Magnetization steps of spins 3/2 on a triangulated polyhedron with 12 vertices

All 12 sites have spin s = 3/2. H = Σ J Sᵢ·Sⱼ over 30 bonds:
J = 1 on the path 1–2–…–12, 1–3, 1–4, 2–4, 2–10, 2–12, 3–5, 3–8, 3–12, 4–7, 4–10, 5–7, 5–8, 6–8, 7–9, 7–10, 8–12, 9–11, 9–12, 10–12
Bound the lowest energy E(S) of each total spin. With M the total Sᶻ, which M are provably the ground state's in H − hM?

Bounds on E(S) are rounded outwards (lower ones down, upper ones up). Gaps, steps and percentages come from the printed numbers.

The polarized state has E(18) = 30×2.25 = 67.5. A magnon Σ uᵢS⁻ᵢ lowers this by ε if εuᵢ = Σⱼ J sⱼ(uᵢ − uⱼ). Here Σⱼ J sⱼ is 4.5 on {1,6,11}, 7.5 on {2,5,9} and 9 on {3,4,7,8,10,12}, which leads to ε(ε − 6)(ε − 15/2)(ε − 21/2)(ε − 12)²(ε³ − 21ε² + (261/2)ε − 891/4)² = 0. The largest ε is 12 (2-fold). With each spin split into 2s spins 1/2, magnons are bosons whose hard cores and SᶻSᶻ repulsion (J > 0) only raise the energy, so E(18 − k) ≥ 67.5 − 12k, and ε is the saturation field. A mode with this ε has u = 1 on {3,7} and −1 on {4,8}, and 0 elsewhere.

For S = 10, split H − (209/28)M into solvable pieces, whose minima add up to a lower bound. S(A) sums the spins on the sites A, and a ⊗ b → c gives the sizes of two spins and of their sum. M′ is a piece's own M:
  (1/14) S₃·S(1,5) − (1/4)M′ is least at 3/2 ⊗ 3 → 5/2: (1/14)×(−7/2) − (1/4)×(5/2) = −7/8; likewise S₄·S(1,5), S₇·S(6,9), S₈·S(6,9), S₁₀·S(2,11) and S₁₂·S(2,11)
  (1/8) S(1,2,3)² − (7/8)M′ is least at spin 5/2: (1/8)×(35/4) − (7/8)×(5/2) = −35/32; likewise S(1,2,4)², S(5,6,7)², S(5,6,8)², S(9,10,11)² and S(9,11,12)²
  (1/8) S(2,3,12)² − (5/8)M′ is least at spin 3/2: (1/8)×(15/4) − (5/8)×(3/2) = −15/32; likewise S(2,4,10)², S(3,5,8)², S(4,5,7)², S(7,9,10)² and S(8,9,12)²
  (1/4) S(2,10,12)² − (5/4)M′ is least at spin 3/2: (1/4)×(15/4) − (5/4)×(3/2) = −15/16; likewise S(3,4,5)² and S(7,8,9)²
  (3/8) S(3,8,12)² − (9/8)M′ is least at spin 1/2: (3/8)×(3/4) − (9/8)×(1/2) = −9/32; likewise S(4,7,10)²
  (1/4) S(1,2,3,4)² − 2M′ is least at spin 3: (1/4)×12 − 2×3 = −3; likewise S(5,6,7,8)² and S(9,10,11,12)²
  (5/28) S(1,5)·S(3,4) − (5/7)M′ is least at 3 ⊗ 3 → 3: (5/28)×(−6) − (5/7)×3 = −45/14; likewise S(2,11)·S(10,12) and S(6,9)·S(7,8)
Bonds in several pieces get their full J: 1/2 + 2×1/4 = 1 on 1–2, 2–3; 1/2 + 1/4 + 5/28 + 1/14 = 1 on 1–3, 2–10; 2×1/2 = 1 on 3–4; 3/4 + 1/4 = 1 on 3–8 (and bonds equivalent by symmetry). The pieces' fields total 2 + 2×7/8 + 5/7 + 2×1/4 = 139/28 on 1, 6, 11; 2 + 5/4 + 2×7/8 + 5/7 + 2×5/8 + 2×1/4 = 209/28 on 2, 5, 9; 2 + 5/4 + 9/8 + 7/8 + 5/7 + 2×5/8 + 1/4 = 209/28 on 3, 4, 7, 8, 10, 12. The field missing on single spins costs at most 3×(5/2)×(3/2) = 45/4. Subtract the squares' s(s+1) terms, 45. The sum is −6×7/8 − 6×35/32 − 6×15/32 − 3×15/16 − 2×9/32 − 3×3 − 3×45/14 − 45/4 − 45 = −2601/28, so at M = S, E(S) ≥ −2601/28 + (209/28)S.

A moment bound minimizes ⟨H⟩ requiring only ⟨O†O⟩ ≥ 0 for spin polynomials O of a given degree, and that S² acts as S(S+1) in the moments used. From degree 2 it also uses two facts about a sector's lowest state: ⟨[H, Sᵢ·Sⱼ×Sₖ]⟩ = 0, and ⟨[O, [H, O]]⟩ ≥ 0 for O = Σ c Sᵢ·Sⱼ. At S = 10 the sizes are 14 (<0.1 s) and 415 (0.8 s) moments. Certified bounds on E(S), with the pieces retuned for each S:
S | multiplets | magnons ≥ | pieces ≥ | degree 1 ≥ | degree 2 ≥ | trial ≤
17 | 11 | 55.50 | 54.51 | 37.25 | 55.21 | 55.50
16 | 66 | 43.50 | 41.53 | 26.95 | 43.77 | 44.27
15 | 286 | 31.50 | 29.07 | 17.49 | 33.17 | 33.80
14 | 989 | 19.50 | 18.34 | 8.87 | 23.40 | 24.21
13 | 2871 | 7.50 | 7.66 | 1.08 | 14.45 | 15.37
12 | 7216 | −4.50 | −2.10 | −5.88 | 6.32 | 7.28
11 | 16,016 | −16.50 | −10.20 | −12.01 | −0.98 | −0.03
10 | 31,812 | −28.50 | −18.25 | −17.51 | −7.46 | −6.63
9 | 57,068 | −40.50 | −25.72 | −22.51 | −13.12 | −12.19
8 | 93,016 | −52.50 | −31.50 | −27.01 | −18.03 | −16.84
7 | 138,216 | −64.50 | −36.50 | −31.01 | −22.28 | −20.85
6 | 187,396 | −76.50 | −41.17 | −34.51 | −25.94 | −24.43
5 | 231,308 | −88.50 | −44.00 | −37.51 | −29.05 | −27.52
4 | 258,192 | −100.50 | −46.00 | −40.01 | −31.60 | −30.11
3 | 256,816 | −112.50 | −48.00 | −42.01 | −33.61 | −32.14
2 | 220,286 | −124.50 | −49.00 | −43.51 | −35.09 | −33.84
1 | 149,226 | −136.50 | −50.00 | −44.51 | −36.06 | −34.95
0 | 52,844 | −148.50 | −51.00 | −45.01 | −36.50 | −35.51

Relative to the spectrum's width, about 67.5 + 35.51 = 103.01, the worst gaps to the trial energies are 110% for magnons (at S = 0), 16% for pieces (at S = 6), 18% for degree 1 (at S = 17) and 1.5% for degree 2 (at S = 5).

M = S is lowest wherever its trial energy − hS is below the lower bound − hS′ of every other spin S′. That proves these steps below saturation:
  M = 16 between h = 44.27 − 33.17 = 11.1 and 55.5 − 44.27 = 11.23
  M = 17 between h = 55.5 − 43.77 = 11.73 and 67.5 − 55.5 = 12
The widest of these, at 17/18 of the full M, spans 2.3% of the saturation field. The table leaves M = 0, 1, 2, 3, 4, 5, 6, 7, 8, 9, 10, 11, 12, 13, 14 and 15 undecided.